Quenched free energy of a disordered monomer–dimer gas on a ladder

Dimers cover bonds of an infinite two-leg ladder without sharing sites. A step adds a rung, with weight u for a dimer on it, and x for each dimer from it to the next rung. Steps are independently of type A with (x, u) = (4, 6) or B with (x, u) = (1, 4), equally likely. Bound γ = lim ⟨ln Z⟩/N = −βf per step.

Bounds are rounded outwards (lower ones down, upper ones up), as are the least and greatest ratios below. Gaps come from the printed numbers.

The state is the number of dimers that reach forward, 0, 1 or 2. From the old state (row) to the new (column), the transfer matrices are A = [7 8 16; 1 4 0; 1 0 0] and B = [5 2 1; 1 1 0; 1 0 0].

By Jensen, averaging Z itself bounds γ from above: (1/2)A + (1/2)B = [12 10 17; 2 5 0; 2 0 0]/2 has the characteristic polynomial 4λ³ − 34λ² + 6λ + 85 and top eigenvalue 7.9781, so γ ≤ 2.0768. Multiplying each type's matrix by some c > 0 only adds ⟨ln c⟩ to γ, but can improve this annealed bound (Morita). Annealing shifts the types' frequencies to 0.632 and 0.368, and c = (4, 7) counters that. It gives [63 46 71; 11 23 0; 11 0 0]/2, with eigenvalue 40.6443, and subtracting (1/2) ln 4 + (1/2) ln 7 leaves γ ≤ 2.0388. Such weights on runs of 2, 3 and 4 steps give 2.0382921, 2.0382829 and 2.0382827. From below, ln Z is convex in the entries' logarithms, so each entry may be replaced by its geometric mean: [5.9161 4 4; 1 2 0; 1 0 0] has eigenvalue 7.2334, and γ ≥ 1.9787.

End the product of matrices with the column e = (4, 1, 1), which doesn't change γ. A step M after the k steps W multiplies Z by a weighted mean of the ratios of WMe's components to We's, whatever came earlier. So the mean logarithms of the least and greatest ratio bound γ.
k = 0: Ae = (52, 8, 4): 4 to 13; Be = (23, 5, 4): 4 to 23/4. So ln 4 ≤ γ ≤ (1/2) ln 13 + (1/2) ln(23/4), or 1.386 ≤ γ ≤ 2.158.
k = 1: AAe = (492, 84, 52): 123/13 to 13; ABe = (265, 43, 23): 265/52 to 23/4; BAe = (280, 60, 52): 12 to 13; BBe = (129, 28, 23): 28/5 to 23/4. So (1/4) ln(123/13) + (1/4) ln(265/52) + (1/4) ln 12 + (1/4) ln(28/5) ≤ γ ≤ (1/2) ln 13 + (1/2) ln(23/4), or 2.020 ≤ γ ≤ 2.158.
k = 2: AAAe = (4948, 828, 492): 123/13 to 10.057; AABe = (2567, 437, 265): 265/52 to 5.218; ABAe = (3272, 520, 280): 520/43 to 12.348; ABBe = (1495, 241, 129): 241/43 to 299/53; BAAe = (2680, 576, 492): 123/13 to 48/5; BABe = (1434, 308, 265): 265/52 to 77/15; BBAe = (1572, 340, 280): 85/7 to 524/43; BBBe = (724, 157, 129): 157/28 to 724/129. The unrounded ratios give 2.023 ≤ γ ≤ 2.041.
k = 3: AAAAe = (49132, 8260, 4948): 9.929 to 10.057; AAABe = (25705, 4315, 2567): 5.195 to 5.218; AABAe = (31544, 5352, 3272): 12.247 to 12.348; AABBe = (14457, 2459, 1495): 5.627 to 299/53; ABAAe = (31240, 4984, 2680): 9.547 to 623/65; ABABe = (16742, 2666, 1434): 5.116 to 5.127; ABBAe = (18204, 2932, 1572): 12.165 to 524/43; ABBBe = (8388, 1352, 724): 5.609 to 724/129; BAAAe = (26888, 5776, 4948): 361/36 to 10.057; BAABe = (13974, 3004, 2567): 5.214 to 5.218; BABAe = (17680, 3792, 3272): 948/77 to 12.348; BABBe = (8086, 1736, 1495): 62/11 to 299/53; BBAAe = (15044, 3256, 2680): 9.569 to 814/85; BBABe = (8051, 1742, 1434): 717/140 to 871/170; BBBAe = (8820, 1912, 1572): 12.178 to 524/43; BBBBe = (4063, 881, 724): 881/157 to 724/129. The unrounded ratios give 2.0375 ≤ γ ≤ 2.0404.

Gaps are relative to the plain annealed bound's excess over the last row's midpoint, 0.0385.
k | sequences | γ ≥ | γ ≤ | gap | time
3 | 16 | 2.0375 | 2.0404 | 7.5% | <0.01 s
4 | 32 | 2.03792 | 2.03840 | 1.2% | <0.01 s
5 | 64 | 2.038248 | 2.038338 | 0.23% | <0.01 s
6 | 128 | 2.038271 | 2.038289 | 0.047% | <0.01 s
7 | 256 | 2.0382809 | 2.0382846 | 0.0096% | <0.01 s
8 | 512 | 2.03828220 | 2.03828297 | 0.0020% | <0.01 s

The periodic chain AB = [59 22 7; 9 6 1; 5 2 1] grows at 2.0724 per step, above γ. Long pure stretches, with eigenvalues 9.9519 and 5.6119, give 2.0113, below γ.